A lower bound worked in full for FPN⁻ with P–F at 2.1 Å, (4e, 4o)

The model geometry is Cs, with these bond lengths in Å: P–N 1.51; P–F 1.76. Angle: F–P–N 115°. From there P–F is set to 2.1 Å, the pieces moving rigidly. H is the Coulomb Hamiltonian of 4 electrons in the 4 natural orbitals of a ¹A′ CASSCF/cc-pVDZ solution, with 14 inner orbitals (12 a′, 2 a″) kept full.

Orbitals (Cs labels; main atomic weights):
1 (a′): in-plane π(P–N); N 2p 68%, P 3p 23%
2 (a″): π(P–N); N 2p 51%, P 3p 47%
3 (a″): π*(P–N); P 3p 50%, N 2p 48%
4 (a′): in-plane π*(P–N); P 3p 53%, N 2p 32%

With E_pq = Σ_σ a†_pσ a_qσ, and leaving out the constant energy of the nuclei and inner orbitals, H = Σ h_pq E_pq + ½ Σ (pq|rs)(E_pq E_rs − δ_qr E_ps). The integrals below, rounded to whole millihartrees (mEh), define this finite model, whose lower bounds say nothing about the continuum. Those not related to them by permutation symmetry are zero.
h₁₁ = −1505, h₂₂ = −1457, h₃₃ = −1203, h₄₄ = −1068, h₁₄ = 252, h₂₃ = −264
(11|11) = 496, (22|22) = 441, (33|33) = 474, (44|44) = 462, (11|22) = 423, (11|33) = 433, (11|44) = 459, (22|33) = 444, (22|44) = 406, (33|44) = 428
(12|12) = 20, (13|13) = 16, (14|14) = 138, (23|23) = 141, (24|24) = 14, (34|34) = 20
(11|14) = −112, (11|23) = 102, (12|13) = 7, (12|24) = −1, (12|34) = −17, (13|24) = −14, (13|34) = −5, (14|22) = −66, (14|23) = −111, (14|33) = −85, (14|44) = −77, (22|23) = 73, (23|33) = 90, (23|44) = 67

Enclose its lowest singlet energy E by a trial state and a certificate short enough to check.

Energy bounds are rounded outwards (lower ones down, upper ones up), and floors on eigenvalues and the certificate's constant are rounded down. Gaps come from the printed energies.

The determinant Φ with occupations |2200⟩ has E₀ = 2h₁₁ + 2h₂₂ + (11|11) + (22|22) + 4(11|22) − 2(12|12) = −3335. These orthogonal functions have its spin:
E₃₂E₄₁Φ, with squared norm 4 and coupling to Φ −2(13|24) + 4(14|23) = −416
E₃₂²Φ/2, with coupling to Φ (23|23) = 141, lies −2h₂₂ + 2h₃₃ − (22|22) + (33|33) − 4(11|22) + 4(11|33) + 2(12|12) − 2(13|13) = 589 above it
E₄₁²Φ/2, with coupling to Φ (14|14) = 138
E₃₁²E₄₂²Φ/4, with coupling to Φ 0
On Φ and these, H − E₀ has the lower triangle [0; −416, 3756; 141, −410, 589; 138, −410, 0, 784; 0, −416, 138, 141, 1401]. The coefficients 1, 0.08, −0.18, −0.13, 0.05 give E ≤ −3335 − 80.6349/1.0774 ≤ −3409.84. Full CI, which is numerically exact, gives E ≤ −3412.719, so the correlation energy E₀ − E is 77.719 mEh.

On 4 electrons, H is a sum over pairs of K = (h + h′)/3 + v, where h and h′ act on the pair's two electrons and v is their repulsion. A singlet has on average 3 singlet and 3 triplet pairs. Each costs at least K's lowest eigenvalue for its spin (the D condition). The normalized pair 11 has 2×(−1505)/3 + 496 = −507.3, and 12 has (−1505 − 1457)/3 + 423 ± 20. Here are K's blocks, as rounded lower triangles, each with a floor on its eigenvalues that was proved by exact elimination.
Singlet 11, 14, 22, 23, 33, 44: [−507.3; −39.6, −260.7; 20.0, −1.4, −530.3; 9.9, −31.0, −21.2, −301.7; 16.0, −7.1, 141.0, 2.8, −328.0; 138.0, 9.9, 14.0, 0, 20.0, −250.0] ≥ −606.6
Singlet 12, 13, 24, 34: [−544.3; 21.0, −453.7; 17.0, −128.0, −421.7; −125.0, −6.0, −21.0, −309.0] ≥ −606.6
Triplet 12, 13, 24, 34: [−584.3; 7.0, −485.7; −19.0, 94.0, −449.7; 97.0, −4.0, −21.0, −349.0] ≥ −622.2
Triplet 14, 23: [−536.7; −3.0, −583.7] ≥ −583.9
So E ≥ −3×606.6 − 3×622.2 = −3686.4, a gap of 352% of the correlation energy.

Holes give the Q condition. The full shell has the Fock elements F₁₁ = −1505 + 496 + 2×423 − 20 + 2×433 − 16 + 2×459 − 138 = 1447, F₂₂ = −1457 + 441 + 2×423 − 20 + 2×444 − 141 + 2×406 − 14 = 1355, F₃₃ = −1203 + 474 + 2×433 − 16 + 2×444 − 141 + 2×428 − 20 = 1704, F₄₄ = −1068 + 462 + 2×459 − 138 + 2×406 − 14 + 2×428 − 20 = 1808, F₁₄ = −233 and F₂₃ = 230, and the energy tr(h + F) = 1081. Its 4 holes have −F for h and the same repulsion, and form 3 singlet and 3 triplet pairs.
Singlet 11, 14, 22, 23, 33, 44: [−468.7; −48.6, −488.0; 20.0, −1.4, −462.3; 9.9, −31.0, −5.2, −434.7; 16.0, −7.1, 141.0, 18.9, −662.0; 138.0, 0.9, 14.0, 0, 20.0, −743.3] ≥ −803.4
Singlet 12, 13, 24, 34: [−491.0; 32.3, −601.3; 10.7, −128.0, −634.3; −125.0, −12.3, −9.7, −722.7] ≥ −777.6
Triplet 12, 13, 24, 34: [−531.0; 18.3, −633.3; −12.7, 94.0, −662.3; 97.0, 2.3, −9.7, −762.7] ≥ −798.2
Triplet 14, 23: [−764.0; −3.0, −716.7] ≥ −764.2
So E ≥ 1081 − 3×803.4 − 3×798.2 = −3723.8, a gap of 400%.

Subtracting squares first does better. Let γ_pq = ⟨E_pq⟩ and Γ_pq,rs = Σ_στ ⟨a†_pσ a†_qτ a_sτ a_rσ⟩ = Γ_qp,sr = Γ_rs,pq in a real state, so that ⟨H⟩ = Σ h_pq γ_pq + ½ Σ (pr|qs) Γ_pq,rs. ‖B‖² is ⟨B†B⟩ summed over any spin components, and P†_pq = a†_p↑a†_q↓ + a†_q↑a†_p↓ (one term if p = q).
s₁ = ‖E₁₄ − 0.93E₂₃ − 0.33E₃₂ + 0.3E₄₁‖² = 0.09γ₁₁ + 0.1089γ₂₂ + 0.8649γ₃₃ + γ₄₄ + 1.09Γ₁₄,₄₁ + 0.9738Γ₂₃,₃₂ + 0.6Γ₁₁,₄₄ − 1.218Γ₁₂,₄₃ − 2.058Γ₁₃,₄₂ + 0.6138Γ₂₂,₃₃
s₂ = ‖P†₂₃ + 0.7P†₁₁‖² = 2.49 − 0.49γ₁₁ − γ₂₂ − γ₃₃ + 0.245Γ₁₁,₁₁ + Γ₂₃,₂₃ + Γ₂₃,₃₂ + 1.4Γ₁₁,₂₃
s₃ = ‖P†₂₂ + 0.63P†₁₁ + 0.26P†₃₃ + 0.15P†₄₄‖² = 1.487 − 0.3969γ₁₁ − γ₂₂ − 0.0676γ₃₃ − 0.0225γ₄₄ + 0.19845Γ₁₁,₁₁ + 0.5Γ₂₂,₂₂ + 0.0338Γ₃₃,₃₃ + 0.01125Γ₄₄,₄₄ + 0.63Γ₁₁,₂₂ + 0.1638Γ₁₁,₃₃ + 0.0945Γ₁₁,₄₄ + 0.26Γ₂₂,₃₃ + 0.15Γ₂₂,₄₄ + 0.039Γ₃₃,₄₄
s₄ = ‖E₂₁ − E₃₄‖² = γ₁₁ + γ₄₄ + Γ₁₂,₂₁ + Γ₃₄,₄₃ − 2Γ₁₃,₂₄
s₅ = ‖P†₁₁ − 0.45P†₁₄ + 0.14P†₄₄‖² = 1.4246 − 1.2025γ₁₁ − 0.2221γ₄₄ + 1.026γ₁₄ + 0.5Γ₁₁,₁₁ + 0.2025Γ₁₄,₁₄ + 0.2025Γ₁₄,₄₁ + 0.0098Γ₄₄,₄₄ − 0.9Γ₁₁,₁₄ + 0.14Γ₁₁,₄₄ − 0.126Γ₁₄,₄₄
s₆ = ‖P†₂₂ − 0.38P†₂₃ + 0.21P†₃₃‖² = 1.3329 − 1.1444γ₂₂ − 0.1885γ₃₃ + 0.9196γ₂₃ + 0.5Γ₂₂,₂₂ + 0.1444Γ₂₃,₂₃ + 0.1444Γ₂₃,₃₂ + 0.02205Γ₃₃,₃₃ − 0.76Γ₂₂,₂₃ + 0.21Γ₂₂,₃₃ − 0.1596Γ₂₃,₃₃
s₇ = ‖P†₁₂ − 0.22P†₃₄ + 0.17P†₁₃ − 0.16P†₂₄‖² = 2.2058 − 1.0289γ₁₁ − 1.0256γ₂₂ − 0.0773γ₃₃ − 0.074γ₄₄ + 0.3948γ₁₄ − 0.4104γ₂₃ + Γ₁₂,₁₂ + Γ₁₂,₂₁ + 0.0289Γ₁₃,₁₃ + 0.0289Γ₁₃,₃₁ + 0.0256Γ₂₄,₂₄ + 0.0256Γ₂₄,₄₂ + 0.0484Γ₃₄,₃₄ + 0.0484Γ₃₄,₄₃ + 0.34Γ₁₂,₁₃ − 0.32Γ₁₂,₂₄ + 0.34Γ₁₂,₃₁ − 0.44Γ₁₂,₃₄ − 0.32Γ₁₂,₄₂ − 0.44Γ₁₂,₄₃ − 0.0544Γ₁₃,₂₄ − 0.0748Γ₁₃,₃₄ − 0.0544Γ₁₃,₄₂ − 0.0748Γ₁₃,₄₃ + 0.0704Γ₂₄,₃₄ + 0.0704Γ₂₄,₄₃
s₈ = ‖E₂₄ − 0.74E₁₃‖² = 0.5476γ₃₃ + γ₄₄ + 0.5476Γ₁₃,₃₁ + Γ₂₄,₄₂ − 1.48Γ₁₄,₃₂
s₉ = ‖E₂₃ + 0.94E₁₄ + 0.05E₃₂‖² = 0.0025γ₂₂ + γ₃₃ + 0.8836γ₄₄ + 0.8836Γ₁₄,₄₁ + 1.0025Γ₂₃,₃₂ + 0.094Γ₁₂,₄₃ + 1.88Γ₁₃,₄₂ + 0.1Γ₂₂,₃₃
s₁₀ = ‖E₁₃ + 0.74E₂₄‖² = γ₃₃ + 0.5476γ₄₄ + Γ₁₃,₃₁ + 0.5476Γ₂₄,₄₂ + 1.48Γ₁₄,₃₂

In ⟨H⟩ − 161s₁ − 9.9s₂ − 26s₃ − 22.8s₄ − 100s₅ − 57s₆ − 26s₇ − 45.6s₈ − 28s₉ − 6.1s₁₀, these coefficients change:
constant: −2.49×9.9 − 1.487×26 − 1.4246×100 − 1.3329×57 − 2.2058×26 ≥ −339.1
γ₁₁: −1505 − 0.09×161 + 0.49×9.9 + 0.3969×26 − 22.8 + 1.2025×100 + 1.0289×26 ≈ −1380.12
γ₂₂: −1457 − 0.1089×161 + 9.9 + 26 + 1.1444×57 + 1.0256×26 − 0.0025×28 ≈ −1346.81
γ₃₃: −1203 − 0.8649×161 + 9.9 + 0.0676×26 + 0.1885×57 + 0.0773×26 − 0.5476×45.6 − 28 − 6.1 ≈ −1376.91
γ₄₄: −1068 − 161 + 0.0225×26 − 22.8 + 0.2221×100 + 0.074×26 − 45.6 − 0.8836×28 − 0.5476×6.1 ≈ −1300.76
γ₁₄: 504 − 1.026×100 − 0.3948×26 ≈ 391.14
γ₂₃: −528 − 0.9196×57 + 0.4104×26 ≈ −569.75
Γ₁₁,₁₁: 248 − 0.245×9.9 − 0.19845×26 − 0.5×100 ≈ 190.41
Γ₁₂,₁₂: 423 − 26 = 397
Γ₁₂,₂₁: 20 − 22.8 − 26 = −28.8
Γ₁₃,₁₃: 433 − 0.0289×26 ≈ 432.25
Γ₁₃,₃₁: 16 − 0.0289×26 − 0.5476×45.6 − 6.1 ≈ −15.82
Γ₁₄,₁₄: 459 − 0.2025×100 = 438.75
Γ₁₄,₄₁: 138 − 1.09×161 − 0.2025×100 − 0.8836×28 ≈ −82.48
Γ₂₂,₂₂: 220.5 − 0.5×26 − 0.5×57 = 179
Γ₂₃,₂₃: 444 − 9.9 − 0.1444×57 ≈ 425.87
Γ₂₃,₃₂: 141 − 0.9738×161 − 9.9 − 0.1444×57 − 1.0025×28 ≈ −61.98
Γ₂₄,₂₄: 406 − 0.0256×26 ≈ 405.33
Γ₂₄,₄₂: 14 − 0.0256×26 − 45.6 − 0.5476×6.1 ≈ −35.61
Γ₃₃,₃₃: 237 − 0.0338×26 − 0.02205×57 ≈ 234.86
Γ₃₄,₃₄: 428 − 0.0484×26 ≈ 426.74
Γ₃₄,₄₃: 20 − 22.8 − 0.0484×26 ≈ −4.06
Γ₄₄,₄₄: 231 − 0.01125×26 − 0.0098×100 ≈ 229.73
Γ₁₁,₁₄: −224 + 0.9×100 = −134
Γ₁₁,₂₂: 20 − 0.63×26 = 3.62
Γ₁₁,₂₃: 14 − 1.4×9.9 = 0.14
Γ₁₁,₃₃: 16 − 0.1638×26 ≈ 11.74
Γ₁₁,₄₄: 138 − 0.6×161 − 0.0945×26 − 0.14×100 ≈ 24.94
Γ₁₂,₁₃: 204 − 0.34×26 = 195.16
Γ₁₂,₂₄: −2 + 0.32×26 = 6.32
Γ₁₂,₃₁: 14 − 0.34×26 = 5.16
Γ₁₂,₃₄: −28 + 0.44×26 = −16.56
Γ₁₂,₄₂: −132 + 0.32×26 = −123.68
Γ₁₂,₄₃: −222 + 1.218×161 + 0.44×26 − 0.094×28 ≈ −17.09
Γ₁₃,₂₄: −34 + 2×22.8 + 0.0544×26 ≈ 13.01
Γ₁₃,₃₄: −10 + 0.0748×26 ≈ −8.06
Γ₁₃,₄₂: −222 + 2.058×161 + 0.0544×26 − 1.88×28 ≈ 58.11
Γ₁₃,₄₃: −170 + 0.0748×26 ≈ −168.06
Γ₁₄,₃₂: −28 + 1.48×45.6 − 1.48×6.1 = 30.46
Γ₁₄,₄₄: −154 + 0.126×100 = −141.4
Γ₂₂,₂₃: 146 + 0.76×57 = 189.32
Γ₂₂,₃₃: 141 − 0.6138×161 − 0.26×26 − 0.21×57 − 0.1×28 ≈ 20.65
Γ₂₂,₄₄: 14 − 0.15×26 = 10.1
Γ₂₃,₃₃: 180 + 0.1596×57 ≈ 189.1
Γ₂₄,₃₄: 134 − 0.0704×26 ≈ 132.17
Γ₂₄,₄₃: −0.0704×26 ≈ −1.83
Γ₃₃,₄₄: 20 − 0.039×26 ≈ 18.99
Sharing each, unrounded, among its equal moments gives new integrals, and a new K.
Singlet 11, 14, 22, 23, 33, 44: [−539.25; −2.56, −537.36; 3.62, −1.41, −539.87; 0.10, −1.77, −0.42, −544.02; 11.74, −7.07, 20.65, −0.58, −448.21; 24.94, −7.79, 10.10, 0, 18.99, −407.72] ≥ −544.79
Singlet 12, 13, 24, 34: [−540.77; 5.20, −502.58; 6.51, 35.56, −512.79; −16.83, −22.87, −29.79, −469.87] ≥ −544.78
Triplet 12, 13, 24, 34: [−483.17; 0.04, −470.94; −0.19, −22.55, −441.58; 0.27, 14.81, −27.96, −461.76] ≥ −483.23
Triplet 14, 23: [−372.40; −32.23, −420.05] ≥ −436.31
So E ≥ −339.1 − 3×544.79 − 3×483.23 = −3423.16, a gap of 13%, and with the short trial state −3423.16 ≤ E ≤ −3409.84.

What each square buys, with the weights optimized afresh each time:
square | E ≥ with those up to it | E ≥ with all but it
s₁ | −3507.6 | −3633
s₂ | −3496.9 | −3428.3
s₃ | −3490.0 | −3452.0
s₄ | −3484.8 | −3436.6
s₅ | −3447.5 | −3470.2
s₆ | −3439.3 | −3447.3
s₇ | −3432.9 | −3439.2
s₈ | −3426.5 | −3427.3
s₉ | −3423.3 | −3426.2
s₁₀ | −3422.5 | −3423.3

A semidefinite program over all squares of aa, a†a† and a†a (DQG) certifies −3415.72 (a gap of 3.9%, in 0.07 s). Adding T1 and T2′, the sums of two squares of cubic operators whose three-electron terms cancel, gives −3413.418 (a gap of 0.90%, in 0.2 s).